Weighted clusters for the spin-1/2 Heisenberg model on the triakis triangular lattice with centred triangles, J = (1, 1, 1, 1)

Spins 1/2 sit on the infinite triakis triangular lattice with centred triangles. Its 2D cell has nine sites (A, B1, B2, C1 to C6), and A(1,0) is A shifted by (1,0) cells. Each cell's 27 bonds form four symmetry classes:
class 1, J₁ = 1: A–A(1,0), A–A(0,1), A–A(1,−1) (making a connected net)
class 2, J₂ = 1: A–B1, A–B1(−1,0), A–B1(0,−1), A–B2, A–B2(0,−1), A–B2(1,−1) (making a connected net)
class 3, J₃ = 1: A–C1, A–C1(1,−1), A–C2, A–C2(0,−1), A–C3, A–C3(0,−1), A–C4(−1,0), A–C4(0,−1), A–C5, A–C5(−1,0), A–C6, A–C6(1,0) (spokes, making a connected net)
class 4, J₄ = 1: B1–C2, B1–C4, B1–C5, B2–C1, B2–C3, B2–C6(0,1) (spokes, making three-arm stars)
H = Σ J Sᵢ·Sⱼ counts each bond once, with ħ = 1. Bound the ground-state energy per site, e.

Bounds are rounded outwards (lower ones down, upper ones up), and a tiny safety margin can shift even round values. Unless stated otherwise, gaps and percentages come from the printed numbers.

Let c₁, c₂, c₃, c₄ be the means of ⟨S·S⟩ over each class. Then e = (1/3)c₁ + (2/3)c₂ + (4/3)c₃ + (2/3)c₄. Adding angular momenta shows c₁ + 2c₃ ≥ −3/4 on a triangle (A, C5, A(1,0)) and c₂ + c₃ + c₄ ≥ −3/4 on a triangle (A, B1, C2). Multiplying by 1/3 and 2/3 and summing gives e ≥ −0.7500.

Any state bounds e from above. These repeat a unit along the given cell vectors, perhaps with commuting or disjoint gates on top, so that interval arithmetic can evaluate them on the infinite lattice.
optimized unit | repeated by | e ≤
nine unentangled spins | (1,0) (0,1) | −0.2916
nine spins with 27 commuting gates exp(−iθSᶻSᶻ), one a bond, in local axes | (1,0) (0,1) | −0.4416
one 16-site, two 4-site and one 3-site cluster | (1,1) (1,−2) | −0.4414
one 16-site and two 1-site clusters joined by two 4-site gates | (1,0) (1,−2) | −0.4617

For Anderson's cluster bound, spread one cell's total couplings, 3 for c₁, 6 for c₂, 12 for c₃ and 6 for c₄, over the matching terms in a cluster, to make an operator W. Averaged over its symmetry copies, ⟨W⟩ = 9e in the ground state, so e ≥ λ/9 for its lowest eigenvalue λ. The weights can be tuned, and other terms added with weights that cancel over equivalent places, since neither changes that average. These are six of 49 clusters tried with tuned weights, each the best trade-off of bound and simplicity in its size range, except V, picked as a weaker contrast:
I, B1 with five of its six neighbours: B1, A, A(1,0), A(0,1), C2, C5
II, B1 with its six neighbours and one further site: B1, C4, A(1,0), A(0,1), A, C2, C5, C1(1,0)
III, B1 with its six neighbours and four further sites: B1, C4, A(1,0), A(0,1), A, C2, C5, C1(1,0), B2(1,0), C3, C6(1,0)
IV, B1 with its six neighbours and six further sites: B1, A, A(1,0), A(0,1), C2, C4, C5, C3, C1(1,0), C6(1,0), B2, B2(1,0), B2(1,−1)
V, a tetrahedron with nine of its 51 neighbours: A, B1, A(1,0), A(0,1), B2, B2(1,0), B2(1,−1), C1, C3(1,0), C6(0,1), C1(1,−1), C3(1,−1), C6(1,1)
VI, a class-1 bond with 14 of its 40 neighbours: A, A(1,0), C5, C6(1,0), B1, B2(1,−1), A(0,1), A(1,−1), C2, C4, C1(1,−1), C3(1,−1), C3, C1(1,0), C4(0,−1), C2(1,−1)

The table has certified lower bounds on e, with the number of free weights in brackets. The gap is from a row's best bound to the best trial state's energy, relative to that energy's magnitude, 0.4617.
cluster | sites | bonds by class | equal weights | tuned weights | added pair terms | added four-site terms | gap | seconds
I | 6 | 3+3+4+2 | −0.7501 | −0.6678 (3) | none free | −0.6389 (9) | 38% | <0.1
II | 8 | 3+3+8+3 | −0.6573 | −0.6238 (6) | −0.6214 (8) | −0.6201 (43) | 34% | 0.3
III | 11 | 3+5+12+4 | −0.6353 | −0.5850 (10) | −0.5803 (19) | not run | 26% | 0.6
IV | 13 | 3+9+12+6 | −0.5995 | −0.5789 (3) | −0.5747 (4) | −0.5725 (14) | 24% | 3
V | 13 | 3+9+6+6 | −0.8554 | −0.8095 (1) | none free | none free | 75% | 0.9
VI | 16 | 5+6+20+6 | −0.5796 | −0.5487 (7) | −0.5425 (15) | not run | 18% | 23
On VI, tuned weights close 26% of the gap from −0.5796 and added pair terms 5.3%. The 11 sites of III beat the 13 of V by 0.2292.

Number the sites of VI from 1 to 16. Each row's terms share its weight evenly.
for | terms | equal weight | mean in a ground state of that W | tuned weight
c₁ | 1–2 | 0.6 | 0.020 | 1
c₁ | 1–7, 1–8, 2–7, 2–8 | 2.4 | 0.091 | 2
c₂ | 1–5, 1–6, 2–5, 2–6 | 4 | 0.010 | 4.7
c₂ | 5–7, 6–8 | 2 | 0.026 | 1.3
c₃ | 1–3, 1–4, 2–3, 2–4 | 2.4 | −0.188 | 4.4
c₃ | 1–9, 1–11, 2–10, 2–12 | 2.4 | −0.233 | 3.7
c₃ | 1–13, 1–15, 2–14, 2–16 | 2.4 | −0.328 | 1.9
c₃ | 7–9, 7–10, 8–11, 8–12 | 2.4 | −0.255 | 1.6
c₃ | 7–13, 7–14, 8–15, 8–16 | 2.4 | −0.382 | 0.4
c₄ | 3–5, 4–6 | 2 | −0.400 | 2.3
c₄ | 5–9, 5–10, 6–11, 6–12 | 4 | −0.353 | 3.7
Equal weights let c₃ be −0.382 on 7–13 but −0.188 on the equivalent 1–3. Tuning gives these two terms the weights 0.10 and 1.1, and both means become −0.260 in a mixture of the tuned W's lowest states. For total Sᶻ = 2, 3, 4, 5, 6, W's lowest levels are −4.9403, −4.9403, −4.9403, −3.8757, −2.6161, and no other sector goes below the least of them. With these rounded weights, interval Cholesky factorization proves W ≥ −4.9403, so e ≥ −0.5490. The table's −0.5487 comes from a separate certificate, with the weights tuned to seven decimals.

That optimum still tells apart operators that the lattice makes equivalent. Added terms equalize the sets (a), (b) and (c) in turn, each the best of up to four tried, using four of the eight further free weights.
set | added terms | mean just before its turn | weight
(a) | S·S on 3–11, 3–12, 4–9, 4–10 | 0.070 | −0.67
(a) | S·S on 3–13, 3–14, 4–15, 4–16 | 0.122 | 0.89
(a) | S·S on 9–14, 10–13, 11–16, 12–15 | 0.107 | −0.22
(b) | S·S on 3–6, 4–5 | −0.038 | −0.88
(b) | S·S on 5–13, 5–14, 6–15, 6–16 | 0.001 | 0.88
(c) | S·S on 3–4 | 0.118 | −0.91
(c) | S·S on 9–13, 10–14, 11–15, 12–16 | 0.161 | 0.91
The eleven earlier weights are now 0.94, 2.06, 4.81, 1.19, 4.15, 3.7, 2.15, 1.61, 0.39, 2.51, 3.49. With this rounding, W ≥ −4.8892, so e ≥ −0.5433, a gain of 0.0057. With unrounded weights, the three steps bring 40.5%, 15.2% and 44.3% of the gain. The table's −0.5425 comes from a separate certificate, with all 15 free weights tuned to seven decimals.

The best lower bound is the table's entry for VI with added pair terms, whose certificate isn't printed. So −0.5425 ≤ e ≤ −0.4617, which is 0.1701 to 0.2509 below the unentangled state's −0.2916.
uncertified mean | optimum of cluster VI | best trial state | difference × coefficient in e
c₁ | 0.0197 | 0.0969 | 0.0257
c₂ | 0.0537 | 0.0858 | 0.0214
c₃ | −0.2507 | −0.2107 | 0.0533
c₄ | −0.3758 | −0.4055 | −0.0198
The last column adds up to 0.0806, which differs from cluster VI's gap of 0.0808 owing to rounding.

Retuning cluster IV, without added terms, at other values of J₄ gives these bounds, beside its uncertified means:
J₄ | e ≥ | c₁ | c₂ | c₃ | c₄
0.25 | −0.5335 | 0.18 | −0.27 | −0.34 | 0.24
0.5 | −0.4937 | 0.17 | −0.27 | −0.34 | 0.24
0.75 | −0.5178 | 0.05 | 0.06 | −0.30 | −0.36
1.25 | −0.6422 | 0.08 | 0.11 | −0.32 | −0.38
1.5 | −0.7067 | 0.09 | 0.12 | −0.32 | −0.39
2 | −0.8383 | 0.11 | 0.13 | −0.33 | −0.40
Used as a trial state at another J₄, the original ground state has energy e + ((2/3)c₄)(J₄ − 1), which can't be below that row's bound. Since e ≤ −0.4617, J₄ = 2 gives c₄ ≥ (−0.8383 + 0.4617)/(2/3) ≥ −0.565 and J₄ = 0.5 gives c₄ ≤ (−0.4937 + 0.4617)/(−1/3) ≤ 0.096.